Bounding an observable with 2-RDM conditions: two Cl–O σ bonds and two lone pairs of dichlorine monoxide with its Cl1–O and O–Cl3 bonds stretched to 1.90 Å

Dichlorine monoxide (Cl₂O, SMILES ClOCl, with its heavy atoms numbered from the left), with its Cl1–O and O–Cl3 bonds stretched from 1.69 to 1.90 Å. It lies in the yz plane. We keep 8 electrons in 6 localized RHF/6-31G orbitals, and freeze the other 34. Filled in the mean field: 1 = p(Cl1), 2 = px(Cl1), 3 = σ(Cl1–O), 4 = σ(O–Cl3). Empty: 5 = σ*(Cl1–O), 6 = σ*(O–Cl3).

H = Σ h_pq E_pq + ½ Σ (pq|rs)(E_pq E_rs − δ_qr E_ps), where E_pq = a_p†a_q + b_p†b_q, and a and b annihilate up and down electrons. Our bounds are for this finite model, defined by these rounded integrals, with h_pq = h_qp, (pq|rs) = (qp|rs) = (rs|pq) and all others zero. Repulsion integrals under 4 were replaced by their mean field. All energies are in millihartree.
h11 = −3150, h22 = −3147, h33 = −3577, h44 = −2995, h55 = −3133, h66 = −2426, h13 = −10, h14 = −71, h16 = 50, h34 = −109, h35 = −19, h36 = 33, h45 = 64, h46 = −522, h56 = 2
(11|11) = 534, (11|22) = 477, (11|33) = 374, (11|44) = 223, (11|55) = 393, (11|66) = 210, (22|22) = 539, (22|33) = 374, (22|44) = 219, (22|55) = 394, (22|66) = 206, (33|33) = 573, (33|44) = 420, (33|55) = 523, (33|66) = 387, (44|44) = 573, (44|55) = 387, (44|66) = 523, (55|55) = 513, (55|66) = 362, (66|66) = 513
(12|12) = 30, (13|13) = 16, (15|15) = 19, (16|16) = 4, (23|23) = 15, (25|25) = 19, (34|34) = 21, (35|35) = 182, (36|36) = 15, (45|45) = 15, (46|46) = 182, (56|56) = 15
(11|14) = 4, (11|16) = −29, (11|35) = 103, (11|36) = −9, (11|45) = −15, (11|46) = 39, (22|14) = 4, (22|16) = −24, (22|35) = 104, (22|36) = −9, (22|45) = −15, (22|46) = 40, (33|14) = 13, (33|34) = 24, (33|35) = −86, (33|36) = −7, (33|45) = −14, (33|46) = 146, (33|56) = 13, (44|13) = 4, (44|16) = 20, (44|34) = 24, (44|35) = −146, (44|36) = 14, (44|45) = 7, (44|46) = 86, (44|56) = 13, (55|14) = 10, (55|16) = −6, (55|34) = 14, (55|35) = −57, (55|36) = −10, (55|45) = −9, (55|46) = 135, (55|56) = 15, (66|16) = 21, (66|34) = 14, (66|35) = −135, (66|36) = 9, (66|45) = 10, (66|46) = 57, (66|56) = 15
(13|15) = 16, (13|34) = 5, (13|46) = −4, (14|35) = −4, (14|46) = 13, (16|35) = −17, (23|25) = 17, (34|35) = −17, (34|36) = 14, (34|45) = −14, (34|46) = 17, (34|56) = −12, (35|45) = −7, (35|46) = −83, (35|56) = −15, (36|45) = −11, (36|46) = −7, (36|56) = −13, (45|56) = 13, (46|56) = 15

We want two-sided bounds on A = n4, the number of electrons in σ(O–Cl3), in the lowest singlet. Which conditions matter for it? The variational 2-RDM (two-electron reduced density matrix) lower bound, or bootstrap, is a semidefinite program. Its unknowns are the one- and two-body moments (expectation values), and it minimizes ⟨H⟩ under conditions that the true state meets. The moments that it finds, the minimizer, need not be those of any state. They can be taken real, and averaged over spin rotations and the changes of orbitals' signs that leave H unchanged. We start with the sum rules ⟨N⟩ = 8, ⟨E_pq N⟩ = 8⟨E_pq⟩ and ⟨S²⟩ = 0, and with ⟨O†O⟩ ≥ 0 for every O that removes two electrons (the P condition), adds two (Q) or moves one (G). To bound A, we minimize ⟨A⟩ or ⟨−A⟩ instead, with the ceiling ⟨H⟩ ≤ −15422.16, which is just above the energy of the trial state. At each step we try further conditions, going on to larger ones, up to a limit, if none gains much. We shortlist them by their results, and from that list keep the cheapest that narrows the range at least nine tenths as much as the best. Tables also give the gain in the energy bound.

For orbital 1, say, α1 = a1†a1, β1 = b1†b1, α1′ = 1 − α1, n1 = E11, m1 = 2 − n1, S1 is its spin, and z1 and s1 project on zero and single occupation. A configuration lists the number of electrons in each orbital. We compare with a trial state, here the lowest singlet eigenvector, at −15422.167. Its main configurations, with their weights rounded down, are 222200 91.5%, 222002 3.5%, 220220 3.3%, 221111 0.77%, 220022 0.19%, 121211 0.11%. Numbers are computed in floating point unless they are called proved. Proved bounds are rounded outwards. Unproved energies and gains can be off by 1 in their last digit, as we round them so that they add up. Working uses the printed numbers, an expectation value given without working uses the unrounded moments, and a 0 may be a small number rounded.

The trial state has ⟨A⟩ = 1.9151. Adding λA to H, made Hermitian, would change its energy by λ⟨A⟩ − ½χλ² to second order, with χ = 0.336 per hartree. So actual states with a small extra energy g can shift ⟨A⟩ by about √(2χg). P, Q and G bound the energy by −15425.782, which is g = 3.622 below the ceiling, and that suggests a range of ±0.0493. Diagonalizing H + λA for all λ shows that actual singlet states within that g shift it by −0.0566 and +0.0419 at most.

Step 1. The range is 1.8532 to 1.9533, a width of 0.1001. We always look at the end that is further from the trial state's value. Here that is the lower end, the minimizer of ⟨A⟩. We show a few of the moments, rounded, in units of 10⁻⁴. We mostly pick ones that differ a lot from the trial state's, or that A or a test below depends on.
moment | meaning | trial state | minimizer
m4 | holes in σ(O–Cl3) | 849 | 1468
n4 | electrons in σ(O–Cl3) | 19151 | 18532
n6 | electrons in σ*(O–Cl3) | 873 | 1523
z4 | σ(O–Cl3) empty | 376 | 678
m4n6 | holes in σ(O–Cl3) times electrons in σ*(O–Cl3) | 1597 | 2849
S4·S5 | spin correlation of σ(O–Cl3) and σ*(Cl1–O) | 16 | 50
E64² | a pair from σ(O–Cl3) to σ*(O–Cl3) | −3764 | −4958
Against the trial state, the minimizer changes the terms of H that move no electrons by +32.21. Among the others, it saves most on moving a pair from σ(O–Cl3) to σ*(O–Cl3) (−21.74).
With K = n5 + n6 electrons excited, ⟨K(K − 1)⟩/⟨K⟩ would be 1 for double excitations alone. It is 1.09 in the trial state and 1.30 in the minimizer, whose excitations come in larger bunches.

To find the numbered tests, we scan thousands of simple inequalities at the minimizer, and pick a few that it breaks, favouring short ones with a large estimated gain.

(1) The spin of σ(O–Cl3) can couple to σ*(Cl1–O) only while that holds one electron, and S4·S5 is −¾ in a singlet and ¼ in a triplet. So S4·S5 ≤ ¼ s5.
⟨¼ s5 − S4·S5⟩ = ¼(92) − 50 = −27, which is impossible. The trial state gives 8.8.

(2) W = S3·S4 − 3 S4·S5 vanishes unless σ(O–Cl3) has an unpaired electron. If only orbital 3 has one too, W ≥ −¾, and if only 5 has, W ≥ −¾. If both have, W is −½ in the quartet and ½ ± ½√13 in the doublets. So, rounding down, W ≥ −(11/8) s4.
⟨(11/8) s4 + S3·S4 − 3 S4·S5⟩ = (11/8)(113) + (−65) − 3(50) ≈ −60, which is impossible. The trial state gives 43.

Erdahl's T1 condition is ⟨O†O + OO†⟩ ≥ 0 for any sum O of products of three annihilators. The three-body terms cancel.
(3) This tests the amplitude for moving two electrons from σ(Cl1–O) to σ(O–Cl3) and σ*(Cl1–O) with the T1 operators u = a4b5a6, v = b4a5a6 and w = a3b3a6, writing (u,v) for ⟨u†v + vu†⟩.
(u,u) = ⟨α4β5α6 + α4′β5′α6′⟩ = ⟨α4′ − α4′β5 − α4′α6 + β5α6⟩ = 734 − 131 − 727 + 132 = 8
(v,v) = ⟨β4α5α6 + β4′α5′α6′⟩ = ⟨β4′ − β4′α5 − β4′α6 + α5α6⟩ = 734 − 131 − 697 + 101 = 7
(w,w) = ⟨α3β3α6 + α3′β3′α6′⟩ = ⟨α6 + α3′β3′ − α3′α6 − β3′α6⟩ = 761 + 394 − 85 − 113 = 957
(u,v) = ⟨−a4†b5†b4a5⟩ = 34
(u,w) = ⟨a4†b5†b3a3⟩ = 72
(v,w) = ⟨−a5†b4†b3a3⟩ = −72
For O = 7u − 7v − w, (O,O) = 49(8) + 49(7) + 957 − 98(34) − 14(72) + 14(−72) = −3656, which is impossible. The trial state gives 508.

T2 is like T1, but for products of a creator followed by two annihilators. T2′ extends T2 by letting each of its two squares add its own single annihilators, on any of the same orbitals, to O. Braces limit O to some orbitals. Three sets in braces give the orbitals for each of O's three factors. We can ask that a few orbitals have a positive reduced density matrix, with only the electron numbers and spins that the other orbitals can complete. Its higher moments are new unknowns, shared with any other condition on those orbitals. The Brillouin conditions are ⟨[H, E_pq]⟩ = 0, which holds in any eigenstate.
A condition's cost is its number of Lagrange multipliers: one for an equation or inequality, and r(r + 1)/2 for each spin block with r rows, which makes 2034 for P, Q and G.
To search for good orbitals for a type of condition, we estimate the gains of many choices for the end that we look at, solve with up to three of the most promising, and list the best for that end. Other candidates may just take the orbitals of a numbered test. In all we solve with 15 conditions, and list 9.
condition | cost | energy gain | least ⟨A⟩ | greatest ⟨A⟩ | width
(2) alone | 1 | 0.049 | 1.8537 | 1.9532 | 0.0995
density matrix of {4,5} | 15 | 0.121 | 1.8547 | 1.9531 | 0.0984
Brillouin conditions | 15 | 0.000 | 1.8536 | 1.9531 | 0.0995
T1 on {6}{3,4}{3,5} | 34 | 0.135 | 1.8550 | 1.9531 | 0.0981
T2′ on {4,5} | 81 | 0.114 | 1.8546 | 1.9531 | 0.0985
(2) for every choice of orbitals | 120 | 0.080 | 1.8541 | 1.9531 | 0.0990
density matrices of {3,4,5} and {4,5,6} | 182 | 0.706 | 1.8591 | 1.9492 | 0.0901
T1 on {3,4,5,6} | 220 | 1.077 | 1.8649 | 1.9488 | 0.0839
T2 on {3,4,5}†{3,6}{4,6} | 276 | 0.752 | 1.8605 | 1.9504 | 0.0899
The Brillouin conditions close 0% of the energy gap, and 1% of the range. We keep T1 on {3,4,5,6}.

Step 2. We look at the lower end, the minimizer of ⟨A⟩.
moment | meaning | trial state | minimizer
m4 | holes in σ(O–Cl3) | 849 | 1351
n4 | electrons in σ(O–Cl3) | 19151 | 18649
n6 | electrons in σ*(O–Cl3) | 873 | 1398
E64² | a pair from σ(O–Cl3) to σ*(O–Cl3) | −3764 | −4711
E34E65 | electrons from σ(O–Cl3) to σ(Cl1–O) and from σ*(Cl1–O) to σ*(O–Cl3) | 548 | 861

(4) This tests the amplitude for moving two electrons from σ(O–Cl3) and σ*(Cl1–O) to σ(Cl1–O) and σ*(O–Cl3) with the T2 operators u = b3†a3a5, v = b5†a3a5 and w = b4†a3a6.
(u,u) = ⟨α3β3′α5 + α3′β3α5′⟩ = ⟨α3′ − α3′β3′ − α3′α5 + β3′α5⟩ = 437 − 370 − 429 + 386 = 24
(v,v) = ⟨α3α5β5′ + α3′α5′β5⟩ = ⟨α5 − α3′α5 + α3′β5 − α5β5⟩ = 483 − 429 + 386 − 405 = 35
(w,w) = ⟨α3β4′α6 + α3′β4α6′⟩ = ⟨α3′ − α3′β4′ − α3′α6 + β4′α6⟩ = 437 − 79 − 52 + 628 = 934
(u,v) = ⟨b5†b3α3′ − b5†b3α5⟩ = −21 − (−9) = −12
(u,w) = ⟨−a6†b3†b4a5⟩ = −162
(v,w) = ⟨−a6†b5†b4a5⟩ = −8
For O = 6u + 2v + w, (O,O) = 36(24) + 4(35) + 934 + 24(−12) + 12(−162) + 4(−8) = −326, which is impossible. The trial state gives 301.

Doublet or quartet limits O to that spin.
We solve with 19 conditions, and list 10.
condition | cost | energy gain | least ⟨A⟩ | greatest ⟨A⟩ | width
(4) with any coefficients | 6 | 0.088 | 1.8656 | 1.9481 | 0.0825
Brillouin conditions | 15 | 0.020 | 1.8652 | 1.9485 | 0.0833
T1 on {1,4,6} | 37 | 0.011 | 1.8650 | 1.9487 | 0.0837
T2 on {3,4,5}†{3}{5,6} | 99 | 0.151 | 1.8664 | 1.9477 | 0.0813
density matrices of {3,4,5}, {3,4,6} and {3,5,6} | 273 | 0.411 | 1.8688 | 1.9459 | 0.0771
quartet T2 on {3,4,5,6} | 300 | 0.519 | 1.8707 | 1.9451 | 0.0744
density matrices of {1,3,6}, {3,4,5}, {3,4,6} and {3,5,6} | 364 | 0.437 | 1.8692 | 1.9458 | 0.0766
density matrix of {3,4,5,6} | 507 | 1.973 | 1.8937 | 1.9330 | 0.0393
T1 on {1,3,4,5,6} | 875 | 0.734 | 1.8745 | 1.9448 | 0.0703
T2′ on {1,3,4,5}†{4,6}{3,4,6} | 981 | 0.479 | 1.8699 | 1.9454 | 0.0755
We keep the density matrix of {3,4,5,6}.

Step 3. We look at the lower end, the minimizer of ⟨A⟩.
moment | meaning | trial state | minimizer
m4 | holes in σ(O–Cl3) | 849 | 1063
n4 | electrons in σ(O–Cl3) | 19151 | 18937
n6 | electrons in σ*(O–Cl3) | 873 | 1095
E64² | a pair from σ(O–Cl3) to σ*(O–Cl3) | −3764 | −4206
E63E54 | electrons from σ(Cl1–O) to σ*(O–Cl3) and from σ(O–Cl3) to σ*(Cl1–O) | −44 | 13

The stability condition is ⟨[O†, [H, O]]⟩ ≥ 0 for every combination O of the E_pq, which keeps N and S and so can't lower the energy.
We solve with 13 conditions, and list 6.
condition | cost | energy gain | least ⟨A⟩ | greatest ⟨A⟩ | width
Brillouin conditions | 15 | 0.061 | 1.8952 | 1.9321 | 0.0369
T1 on {1,3,4,6} | 220 | 0.005 | 1.8938 | 1.9330 | 0.0392
T2 on {1,4,6} | 423 | 0.010 | 1.8939 | 1.9329 | 0.0390
density matrix of {1,3,4,6} | 507 | 0.337 | 1.9019 | 1.9270 | 0.0251
T2 on {1,3,4,5,6}†{5}{1,3,4} | 585 | 0.023 | 1.8942 | 1.9327 | 0.0385
stability condition | 666 | 0.000 | 1.8937 | 1.9330 | 0.0393
We keep the density matrix of {1,3,4,6}.

For comparison, we add whole conditions to P, Q and G in place of ours.
condition | cost | energy gap | width | width with the Brillouin conditions too
all of T1 | 2695 | 1.554 | 0.0650 | 0.0646
all of T2′ | 30201 | 0.250 | 0.0262 | 0.0261

For the conditions that we kept, the Lagrange multipliers write A and −A as constants plus terms with nonnegative expectation values (sum-of-squares certificates, too long to print). Rounding them and the trial state, checking in exact arithmetic and rounding the result outwards proves 1.9018 ≤ ⟨A⟩ ≤ 1.9270.